Ground-state conditions on ⟨X⟩ for the transverse-field Ising ferromagnet on the trellis lattice, J = (−0.5, −1, −0.4), h = 2

Spins 1/2 with Pauli matrices X, Y, Z sit on the infinite trellis lattice (3³.4²). Its 2D cell has two sites (A1, A2), and A1(1,0) is A1 shifted by (1,0) cells. Each cell's five bonds form three symmetry classes:
class 1, J₁ = −0.5: A1–A1(1,0), A2–A2(1,0) (making chains)
class 2, J₂ = −1: A1–A2, A1–A2(1,0) (making chains)
class 3, J₃ = −0.4: A1–A2(0,1) (making dimers)
H = Σ J ZᵢZⱼ − h Σ Xᵢ counts each bond once, with h = 2. Bound x, the mean of ⟨X⟩ over the sites, from both sides, for every periodic state that has the least energy per site, e.

Bounds and ranges are rounded outwards (lower ends down, upper ends up). Widths and percentages come from the printed numbers.

Let z₁, z₂, z₃ be the means of ⟨ZZ⟩ over each class and x that of ⟨X⟩ over the sites. Then e = −0.5 z₁ − z₂ − 0.2 z₃ − 2x. A ground state is stationary, ⟨[H, O]⟩ = 0 for any local O. It is also stable, ⟨P†[H, P]⟩ ≥ 0, as no local operator P can lower its energy (Bratteli–Kishimoto–Robinson). Both conditions are linear in the state, so they survive averaging over symmetries.

Call A1 site 0 and its neighbours A1(1,0), A1(−1,0), A2, A2(1,0), A2(0,1) sites 1 to 5. Then
  [H, Z₀]/2i = 2Y₀
  [H, Y₀]/2i = −2Z₀ + 0.5 X₀Z₁ + 0.5 X₀Z₂ + X₀Z₃ + X₀Z₄ + 0.4 X₀Z₅
For P = aZ₀ + ibY₀, stability reads a²(2x) + 2ab(2) + b²(2x + z₁ + 2z₂ + 0.4 z₃) ≥ 0 for all real a and b. So x > 0 and, since |⟨ZZ⟩| ≤ 1, the determinant gives 2x² + 3.4 x ≥ 2. That alone proves x ≥ 0.462.
Stationarity of Y₀Z₁, with equivalent strings merged, is
  0.5 x + 2⟨Y₀Y₁⟩ − 2z₁ + 0.5 ⟨X₀Z₁Z₂⟩ + ⟨X₀Z₁Z₃⟩ + ⟨X₀Z₁Z₄⟩ + 0.4 ⟨X₀Z₁Z₅⟩ = 0.

Any state bounds e from above. These repeat a unit along the given cell vectors, perhaps with commuting or disjoint gates on top, so that interval arithmetic can evaluate them on the infinite lattice.
optimized unit | repeated by | e ≤
two unentangled spins | (1,0) (0,1) | −2.2882
two spins with 5 commuting gates exp(−iθSᶻSᶻ), one a bond, in local axes | (1,0) (0,1) | −2.3056
one 16-site cluster | (3,1) (2,−2) | −2.3054
one 14-site cluster joined by two 4-site gates | (3,1) (1,−2) | −2.3076

The matrix ⟨P†Q⟩ over any list of operators is positive semidefinite in every state. A ground state averaged over symmetries keeps its energy, so entries can be equated under translations and 4 point operations, and many vanish or coincide by spin symmetries and time reversal. Optimizing over the remaining entries, or moments, is a semidefinite program, whose dual certificate is verified in interval arithmetic. The list is centred on A1, with 1 included, and reach is the sum of an operator's sites' distances from the centre, in bonds. This positivity uses X, Y, Z to reach 2 (48); H's own bond strings to reach 3 (22); other Pauli strings on bonds to reach 2 (64); products of spins two steps apart to reach 2 (153). Stability uses X, Y, Z to reach 1 (18); bond strings to reach 1 (45). The equations come from those short products O of two listed operators whose commutator needs no new moment. Each row minimizes and maximizes x, and also e where no trial energy is assumed.
row | constraints | moments | equations | x | width, of the possible 2 | e | seconds for x
1 | positivity, and e at most the unentangled state's | 1411 | 0 | 0.497 to 0.821 | 16% | ≥ −2.3219 | 3
2 | positivity, and e at most the best trial state's | 1411 | 0 | 0.553 to 0.766 | 11% | ≥ −2.3219 | 3
3 | positivity and stationarity, with no trial state | 1411 | 38 | −0.949 to 0.874 | 91% | −2.3212 to 2.1337 | 2
4 | row 3, and stability for P on one site | 1411 | 38 | 0.583 to 0.874 | 15% | −2.3212 to −2.0264 | 3
5 | row 3, and stability for sums of one-site operators | 1411 | 38 | 0.595 to 0.874 | 14% | −2.3212 to −2.1227 | 3
6 | row 5, with bond strings in those sums | 1411 | 38 | 0.628 to 0.868 | 12% | −2.3212 to −2.2038 | 3
7 | row 6 without stationarity | 1411 | 0 | 0.623 to 0.874 | 13% | −2.3219 to −2.1940 | 3
8 | row 6, and e at most the best trial state's | 1411 | 38 | 0.628 to 0.710 | 4.1% | ≥ −2.3212 | 4
9 | row 8 with longer lists | 3414 | 346 | 0.632 to 0.697 | 3.3% | ≥ −2.3173 | 80

Row 9 takes H's own bond strings to reach 4 (28); three-spin products to reach 2 (270) for positivity and X, Y, Z to reach 3 (93) for stability. The trial energy alone (row 2) leaves a window of 0.213, stability and stationarity alone (row 6) leave 0.24, and together (row 8) they leave 0.082. With no wavefunction at all, the conditions prove e ≤ −2.2038, which is weaker than even the unentangled state.

The rows' certificates aren't printed. Row 9 gives the best lower bound on e, and a trial state the best upper one. So −2.3173 ≤ e ≤ −2.3076, which is 0.0194 to 0.0291 below the unentangled state's −2.2882. Quantum Monte Carlo on 960 sites at temperature 1/10 gives an uncertified −2.3097 ± 0.0005.
The result is 0.632 ≤ x ≤ 0.697, from row 9. The unentangled state has 0.588, which is ruled out, and the best trial state has 0.632. Row 8 also bounds other symmetry-averaged means:
mean | proved range
z₁ | 0.502 to 0.611
z₂ | 0.544 to 0.631
z₃ | 0.435 to 0.600
ZZ on A1–A2(1,1) (2 steps apart) | 0.413 to 0.592
ZZ on A1–A2(−1,0) (2 steps apart) | 0.461 to 0.595
ZZ on A1–A2(2,1) (3 steps apart) | 0.381 to 0.612

At other fields, row 6 needs no trial state to give:
h | x | e | width of e's range, relative to its lower end
0.5 | 0.147 to 0.584 | −1.7369 to −0.8681 | 50%
1 | 0.298 to 0.687 | −1.8487 to −1.3309 | 28%
1.5 | 0.456 to 0.789 | −2.0402 to −1.7616 | 14%
2.5 | 0.809 to 0.917 | −2.6990 to −2.6629 | 1.3%
3 | 0.922 to 0.946 | −3.1454 to −3.1351 | 0.33%
4 | 0.969 to 0.972 | −4.0989 to −4.0969 | 0.049%